Is the CCSD density matrix that of any state? Silabenzene (C₅H₆Si) with C1–H1 at 2.2 Å, (10e, 10o)

The model geometry is planar C2v, with these bond lengths in Å: C1–C2, C1–C5 1.39; C2–C3, C4–C5 1.38; Si–C3, Si–C4 1.80; C1–H1 1.08; C2–H2, C5–H6 1.08; C3–H3, C4–H5 1.08; Si–H4 1.45. Angles: C5–C1–C2 126°, C3–C2–C1 126°, H2–C2–C1 116°, H3–C3–C2 118°. From there C1–H1 is set to 2.2 Å, the pieces moving rigidly. H is the Coulomb Hamiltonian of 10 electrons in the 10 natural orbitals of a ¹A₁ CASSCF/6-31G solution, with 20 inner orbitals (11 a₁, 1 b₁, 8 b₂) kept full. This finite model is defined by its integrals in double precision, and its lower bounds say nothing about the continuum.

Orbitals (C2v labels; main atomic weights):
1 (a₁): σ(Si–H4); H4 1s 52%, Si 3p 31%
2 (b₁): π(C–C, Si–C); C2/C5 2p 39%, C3/C4 2p 31%
3 (a₂): π(C2–C3, C4–C5); C3/C4 2p 52%, C2/C5 2p 48%
4 (b₁): π(C–C, Si–C); Si 3p 36%, C1 2p 33%, C3/C4 2p 20%
5 (a₁): σ(C1–H1); H1 1s 51%, C1 2p 37%
6 (a₁): σ*(C1–H1); H1 1s 48%, C1 2p 38%
7 (b₁): π*(C–C, Si–C); Si 3p 41%, C1 2p 29%
8 (a₂): π*(C2–C3, C4–C5); C2/C5 2p 52%, C3/C4 2p 47%
9 (b₁): π*(C–C, Si–C); C1/C2/C5 2p 57%, C3/C4 2p 31%
10 (a₁): σ*(Si–H4); H4 1s 45%, Si 3s 27%

The determinant Φ with occupations |2222200000⟩ lies at −481.3949 hartree. E is H's lowest singlet eigenvalue, in millihartree (mEh) from there, and −E will be called the correlation energy. Which positivity conditions do the CCSD moments break, and does that take the CCSD energy below E?

Energy bounds are rounded outwards (lower ones down, upper ones up), and the Hartree–Fock, MP2, CCSD and CCSD(T) energies towards E. The bounds' gaps, and the percentages that follow, come from the printed numbers.

⟨H⟩ is linear in the one- and two-electron density matrices (the moments), so its minimum under conditions that every state obeys is a lower bound, here certified in interval arithmetic. The minimizing moments are called the optimum. With annihilators a, occupations n = a†a and their total N, ⟨B†B⟩ ≥ 0 for any linear combination B of monomials aa (D), a†a† (Q) or a†a (G). For aaa (T1) or a†aa (T2), the three-electron terms cancel in ⟨B†B + BB†⟩ ≥ 0. The moments are spin-invariant, and obey the sum rules ⟨X(N − 10)⟩ = ⟨XS_z⟩ = 0 for X = 1 or a†a.

Full CI (5,068 ¹A₁ functions) gives a state Ψ with the leading weights |2222200000⟩ 0.717, |2222020000⟩ 0.125, |2211201100⟩ 0.030, |2220202000⟩ 0.026, |2202200200⟩ 0.016, |2112200110⟩ 0.013. Ψ proves E ≤ −174.374 and is numerically exact, so a lower bound's gap to that is its own slack. MP2, CCSD (iterated from the CISD amplitudes) and CCSD(T) are floating-point values for the same H, on the restricted Hartree–Fock solution that Φ relaxes to. Its HOMO–LUMO gap is 0.37 hartree. In mEh from Φ, it lies at −0.605, MP2 at −99.184, CCSD at −173.065 and CCSD(T) at −174.580.

The CCSD moments are symmetrized matrix elements between its left (Λ) and right states. They obey the sum rules and give its energy, but since the two states differ, squares need not be positive. Like the optima, they are uncertified. In this selection, n with no arrow counts both spins, and S is an orbital's spin.
rounded mean of | Ψ | CCSD | DQG+T1+T2 | DQG
n₁ | 1.977 | 1.977 | 1.977 | 1.974
n₂ | 1.950 | 1.950 | 1.948 | 1.937
n₃ | 1.894 | 1.893 | 1.891 | 1.884
n₄ | 1.860 | 1.857 | 1.855 | 1.831
n₅ | 1.692 | 1.689 | 1.691 | 1.688
n₆ | 0.309 | 0.311 | 0.309 | 0.324
n₇ | 0.139 | 0.142 | 0.144 | 0.156
n₈ | 0.109 | 0.109 | 0.112 | 0.119
n₉ | 0.048 | 0.049 | 0.050 | 0.062
n₁₀ | 0.023 | 0.023 | 0.023 | 0.026
a†₆↑a†₆↓a₅↓a₅↑ | −0.352 | −0.352 | −0.350 | −0.352
a†₇↑a†₇↓a₄↓a₄↑ | −0.176 | −0.182 | −0.177 | −0.163
a†₈↑a†₈↓a₃↓a₃↑ | −0.142 | −0.148 | −0.142 | −0.136
S₃·S₇ | −0.025 | −0.024 | −0.026 | −0.031
S₄·S₈ | −0.025 | −0.024 | −0.026 | −0.033

An eigenvalue is the least value of a condition's mean square over B with coefficients of norm 1. For the CCSD moments:
condition | eigenvalue | its operator B
D | −0.0017 | 0.69 a₇↓a₆↑ − 0.69 a₇↑a₆↓ − 0.13 a₉↓a₆↑ + 0.13 a₉↑a₆↓ + …
Q | −0.0017 | 0.69 a†₄↑a†₅↓ − 0.69 a†₄↓a†₅↑ + 0.13 a†₂↑a†₅↓ − 0.13 a†₂↓a†₅↑ + …
G | −0.0031 | 0.53 a†₄↑a₇↑ + 0.53 a†₄↓a₇↓ + 0.40 a†₅↑a₆↑ + 0.40 a†₅↓a₆↓ + 0.15 a†₆↑a₅↑ + …
T1 | −0.00005 | 0.53 a₈↓a₈↑a₂↑ − 0.42 a₇↓a₇↑a₂↑ + 0.30 a₉↓a₈↑a₃↑ + 0.23 a₈↑a₇↑a₃↓ − 0.21 a₈↑a₇↓a₃↑ + …
T2 | −0.0095 | 0.49 n₆↑a₅↑ + 0.48 n₆↓a₅↑ − 0.48 a†₅↓a₆↓a₆↑ − 0.35 n₅↓a₅↑ + 0.15 n₇↓a₅↑ + …

CCSD violates D, for example on orbitals 5 [σ(C1–H1)] and 6 [σ*(C1–H1)]. Take B₁ = a₅↓a₅↑ and B₂ = a₆↓a₆↑.
rounded mean of | Ψ | CCSD
B₁†B₁ = n₅↑n₅↓ | 0.8392 | 0.8361
B₂†B₂ = n₆↑n₆↓ | 0.1477 | 0.1473
B₁†B₂ = a†₅↑a†₅↓a₆↓a₆↑ | −0.3516 | −0.3518
In the last column the cross term's size exceeds the Cauchy–Schwarz limit √(0.8361×0.1473) = 0.3509. For B = 3B₁ + 7B₂, ⟨B†B⟩ = 9×0.8361 + 49×0.1473 − 42×0.3518 = −0.0330, against 0.0229 in Ψ.

CCSD violates Q, for example on orbitals 5 [σ(C1–H1)] and 6 [σ*(C1–H1)]. Take B₁ = a†₆↑a†₆↓ and B₂ = a†₅↑a†₅↓.
rounded mean of | Ψ | CCSD
B₁†B₁ = (1−n₆↑)(1−n₆↓) = 1 − n₆↑ − n₆↓ + n₆↑n₆↓ | 0.8391 | 0.8361
B₂†B₂ = (1−n₅↑)(1−n₅↓) = 1 − n₅↑ − n₅↓ + n₅↑n₅↓ | 0.1476 | 0.1473
B₁†B₂ = a₆↓a₆↑a†₅↑a†₅↓ = a†₅↑a†₅↓a₆↓a₆↑ | −0.3516 | −0.3518
In the last column the cross term's size exceeds the Cauchy–Schwarz limit √(0.8361×0.1473) = 0.3509. For B = 3B₁ + 7B₂, ⟨B†B⟩ = 9×0.8361 + 49×0.1473 − 42×0.3518 = −0.0330, against 0.0171 in Ψ.

CCSD violates G, for example on orbitals 4 [π(C–C, Si–C)], 5 [σ(C1–H1)], 6 [σ*(C1–H1)] and 7 [π*(C–C, Si–C)]. Take B₁ = a†₆↓a₄↓ and B₂ = a†₅↑a₇↑.
rounded mean of | Ψ | CCSD
B₁†B₁ = n₄↓(1−n₆↓) = n₄↓ − n₄↓n₆↓ | 0.7893 | 0.7770
B₂†B₂ = (1−n₅↑)n₇↑ = n₇↑ − n₅↑n₇↑ | 0.0135 | 0.0040
B₁†B₂ = a†₄↓a₆↓a†₅↑a₇↑ = a†₄↓a†₅↑a₇↑a₆↓ | 0.0491 | 0.0584
In the last column the cross term's size exceeds the Cauchy–Schwarz limit √(0.7770×0.0040) = 0.0557. For B = B₁ − 12B₂, ⟨B†B⟩ = 0.7770 + 144×0.0040 − 24×0.0584 = −0.0486, against 1.5549 in Ψ.

The lower bounds L are:
conditions | L | gap over −E | seconds
DQ | −2162.723 | 1140% | 0.3
DQG | −196.327 | 13% | 0.5
DQG+T1 | −182.034 | 4.4% | 1.4
DQG+T1+T2 | −175.551 | 0.67% | 8.2
Each comes with an identity ⟨H⟩ − L = a sum of squares, which holds for any moments that obey the sum rules. Split by condition, the certificates found give, in mEh:
certificate | moments | D | Q | G | T1 | T2 | rounding | ⟨H⟩ − L
DQ | Ψ | 921.974 | 1066.373 | – | – | – | 0.002 | 1988.349
DQ | CCSD | 923.313 | 1066.344 | – | – | – | 0.001 | 1989.658
DQG | Ψ | 4.207 | 2.443 | 15.301 | – | – | 0.002 | 21.953
DQG | CCSD | 3.730 | 2.149 | 17.382 | – | – | 0.001 | 23.262
DQG+T1 | Ψ | 0.518 | 0.164 | 3.046 | 3.931 | – | 0.001 | 7.660
DQG+T1 | CCSD | 0.136 | −0.063 | 4.472 | 4.425 | – | −0.001 | 8.969
DQG+T1+T2 | Ψ | 0.051 | 0.049 | 0.324 | 0.030 | 0.723 | 0.000 | 1.177
DQG+T1+T2 | CCSD | −0.069 | −0.123 | 0.798 | 0.029 | 1.851 | 0.000 | 2.486

CCSD is at least 1.309 mEh above E (about 0.75% of −E), although no state has its moments. CCSD(T) lies within the last pair of printed bounds, which do not say on which side of E it is. MP2 is at least 75.190 mEh above E (about 43% of −E).